Barta's bound for the XY model on a 19-site fragment of the honeycomb lattice

For 19 spins 1/2, H = Σ (SᵢˣSⱼˣ + SᵢʸSⱼʸ) over 22 bonds: 1–2, 2–3, 2–5, 3–6, 4–5, 4–9, 5–10, 6–7, 6–11, 7–12, 8–9, 9–13, 10–11, 10–14, 11–15, 12–16, 13–14, 14–17, 15–16, 15–18, 17–18, 17–19. Bound the lowest energy E with total Sᶻ = 1/2, and the step from E to the lowest energy with Sᶻ = 3/2.

Bounds are rounded outwards (lower ones down, upper ones up) unless marked “about”, and the stars' minima are rounded down. Errors and the step's range come from the printed bounds.

Rotating the sublattice {2,4,6,8,10,12,13,15,17} by π about z (Marshall) makes every exchange element −1/2, so E ≥ min Hψ/ψ for any ψ > 0 on the 92,378 configurations with 9 spins down. If a counts antiparallel bonds, ψ = 1 has Hψ/ψ = −0.5a. As a is at most 22 and averages 22×2×9×10/(19×18) = 220/19, −11 ≤ E ≤ −5.789.

Take ψ = tᵃ with t = 1.19. Exchanging an antiparallel bond's spins adds −½t^(the change in a) to the diagonal energy. The worst configuration at each a:
a | configurations | down spins of the worst | Hψ/ψ
22 | 1 | {2,4,6,8,10,12,13,15,17} | −½(5t⁻² + 10t⁻³ + 7t⁻⁴) ≥ −6.478
21 | 2 | {1,3,5,7,9,11,14,16,18} | −½(t⁻¹ + 5t⁻² + 9t⁻³ + 6t⁻⁴) ≥ −6.352
20 | 14 | {1,3,5,7,9,11,14,16,17} | −½(t + 1 + 2t⁻¹ + 6t⁻² + 6t⁻³ + 4t⁻⁴) ≥ −6.832
19 | 75 | {1,3,5,9,11,12,14,15,17} | −½(3 + 5t⁻¹ + 5t⁻² + 4t⁻³ + 2t⁻⁴) ≥ −7.052
18 | 272 | {2,5,6,9,11,12,14,15,17} | −½(3 + 8t⁻¹ + 5t⁻² + 2t⁻³) ≥ −7.221
17 | 906 | {2,5,6,7,9,14,15,16,17} | −½(8 + 6t⁻¹ + t⁻² + 2t⁻³) ≥ −7.468
16 | 2502 | {2,3,4,8,11,12,14,15,17} | −½(2t + 8 + 5t⁻¹ + t⁻²) ≥ −7.644
15 | 5401 | {1,3,4,9,10,11,12,17,18} | −½(3t + 10 + 2t⁻¹) ≥ −7.626
14 | 9443 | {1,3,4,6,9,11,14,16,17} | −½(2t³ + 2t + 7 + 3t⁻¹) ≥ −7.636
13 | 13,375 | {1,4,6,7,9,11,14,15,17} | −½(2t³ + 3t² + t + 3 + 4t⁻¹) ≥ −7.585
12 | 15,512 | {1,4,6,9,11,12,13,15,19} | −½(t⁴ + 2t³ + 3t² + 2t + 2t⁻¹ + 2t⁻²) ≥ −7.549
11 | 15,033 | {2,3,5,8,10,12,14,16,18} | −½(t⁴ + 2t³ + 3t² + 2t + 1 + 2t⁻¹) ≥ −7.343
10 | 12,777 | {2,3,5,8,10,12,14,16,17} | −½(t⁴ + 4t³ + 3t² + t + 1) ≥ −7.593
9 | 8971 | {1,4,6,7,9,11,13,15,18} | −½(t⁴ + 5t³ + 3t²) ≥ −7.340
8 | 4990 | {2,3,4,5,9,13,15,16,18} | −½(2t⁴ + 3t³ + 3t²) ≥ −6.658
7 | 2151 | {1,2,5,7,10,12,13,14,16} | −½(2t⁴ + 5t³) ≥ −6.219
6 | 727 | {4…12} | −½(3t⁴ + 2t³ + t²) ≥ −5.402
5 | 194 | {1,2,3,6,11,15,17,18,19} | −½(3t⁴ + 2t³) ≥ −4.694
4 | 28 | {1…7,12,16} | −½(2t⁴ + 2t³) ≥ −3.691
3 | 4 | {1,2,4,5,8,9,10,13,14} | −½(2t⁴ + t³) ≥ −2.848
So E ≥ −7.644. Raising t worsens the row a = 14, and lowering it a = 16. Numerically, those values of a hold 20% and 14% of the true state's weight.

For comparison, a star of d bonds with Sᶻ = m has its lowest level at −Δ/4 − ½√((d+1)²/4 + (Δ² − 1)m²) if |m| ≤ (d − 1)/2, where Δ = 0 is the zz coupling. Its polarized states, at Δd/4, lie higher. H is the sum of the stars of 1, 2 and 3 bonds around {2,4,6,8,10,12,13,15,17}, with the minima −2/4, −½√(1.5² − 1×0.5²) and −4/4, so E ≥ −0.5 − 3×0.708 − 5×1 = −7.624.

The eigenvector certifies −6.59246 ≤ E ≤ −6.59245. Barta's and Rayleigh's bounds, each optimized, with parameters counted after symmetry and errors relative to that upper end:
  tᵃ (1 parameter, 0.2 s): −7.642 (16%) and −6.410 (2.8%)
  a factor per bond and site (23 parameters, 0.9 s): −7.371 (12%) and −6.455 (2.1%)
  + pairs at distance 2 (42 parameters, 3 s): −6.970 (5.7%) and −6.555 (0.57%)
  + all pairs (93 parameters, 21 s): −6.768 (2.7%) and −6.5856 (0.10%)
Rayleigh's best t is about 1.256, and at its unrounded value Barta's bound is about −8.7.

With 8 spins down, such functions give [−6.656, −6.4533]. So by them alone the step lies between −6.656 + 6.5856 = −0.0704 and −6.4533 + 6.768 = 0.3147, which doesn't even show its sign. That sector's eigenvector certifies [−6.46242, −6.46241], and the two eigenvectors narrow the difference to [0.13003, 0.13005].